A decomino in the magnetic field B = 2

· ■ ■ ■ ■ ■
■ ■ ■ ■ ■ ·

These unit squares have the origin at the picture's lower left corner. Bound the lowest eigenvalue λ₁ of the continuum (−i∇ − A)², with curl A = B and hard walls.

Bounds, including that on |A|, are rounded outwards (lower ones down, upper ones up). Percentages come from the printed bounds.

The flux is 2×10/2π = 3.18 quanta. Take A = B(−0.9y + 0.9, 0.1x − 0.3).

hull corner | A/B | squared
(6, 1) | (0, 0.3) | 0.09
(6, 2) | (−0.9, 0.3) | 0.9
(1, 2) | (−0.9, −0.2) | 0.85
(0, 1) | (0, −0.3) | 0.09
(0, 0) | (0.9, −0.3) | 0.9
(5, 0) | (0.9, 0.2) | 0.85

So |A| ≤ 0.949B, and by the triangle inequality no √λₙ moves faster than 0.949 per unit of B. If the bound so carried for level n exceeds Ritz value n − 1, Lehmann–Goerisch restores tight lower bounds below n. Each step thus spends at least one level. At B = 0, where Lehmann–Goerisch starts the chain from Liu's bound on a higher level, 3.0312 ≤ λ₁ ≤ 3.0313. Each row carries one bound to the next field, checks it against the Ritz value below it, and encloses λ₁ there.

at the old B | new B | carried bound | Ritz | λ₁
λ₁₈ ≥ 30.80 | 0.24 | (√30.80 − 0.22776)² ≥ 28.32 | λ₁₇ ≤ 27.98 | 3.037 to 3.038
λ₁₇ ≥ 27.71 | 0.3 | (√27.71 − 0.05694)² ≥ 27.11 | λ₁₆ ≤ 26.96 | 3.040 to 3.041
λ₁₆ ≥ 26.73 | 0.44 | (√26.73 − 0.13286)² ≥ 25.37 | λ₁₅ ≤ 25.17 | 3.051 to 3.052
λ₁₅ ≥ 25.01 | 0.46 | (√25.01 − 0.01898)² ≥ 24.82 | λ₁₄ ≤ 24.49 | 3.053 to 3.054
λ₁₄ ≥ 24.36 | 0.58 | (√24.36 − 0.11388)² ≥ 23.24 | λ₁₃ ≤ 22.90 | 3.066 to 3.067
λ₁₂ ≥ 22.50 | 0.82 | (√22.50 − 0.22776)² ≥ 20.39 | λ₁₁ ≤ 20.20 | 3.101 to 3.102
λ₁₁ ≥ 20.18 | 1.14 | (√20.18 − 0.30368)² ≥ 17.54 | λ₁₀ ≤ 17.35 | 3.165 to 3.166
λ₁₀ ≥ 17.32 | 1.18 | (√17.32 − 0.03796)² ≥ 17.00 | λ₉ ≤ 16.79 | 3.175 to 3.176
λ₉ ≥ 16.77 | 1.54 | (√16.77 − 0.34164)² ≥ 14.08 | λ₈ ≤ 13.95 | 3.275 to 3.276
λ₇ ≥ 13.84 | 1.82 | (√13.84 − 0.26572)² ≥ 11.93 | λ₆ ≤ 11.79 | 3.370 to 3.372
λ₅ ≥ 11.46 | 2 | (√11.46 − 0.17082)² ≥ 10.33 | λ₄ ≤ 9.648 | 3.44001 to 3.44009

After 11 steps with 1041 quintic functions (3.5 s), 3.44001 ≤ λ₁ ≤ 3.44009, a width of 0.020% of the magnetic shift, which is about 3.44009 − 3.0312 = 0.40889. Also 4.817 ≤ λ₂ ≤ 4.819 and 7.003 ≤ λ₃ ≤ 7.005. The Landau bound λ₁ ≥ B reaches 58% of λ₁, and the diamagnetic bound, which is the field-free 3.0312, reaches 88%. Uncertified, the field-free state has the position covariance C ≈ [0.582, 0.010; 0.010, 0.131], so its shift B² det C/tr C ≈ 0.427 in the best linear gauge is 1.04 times the true one.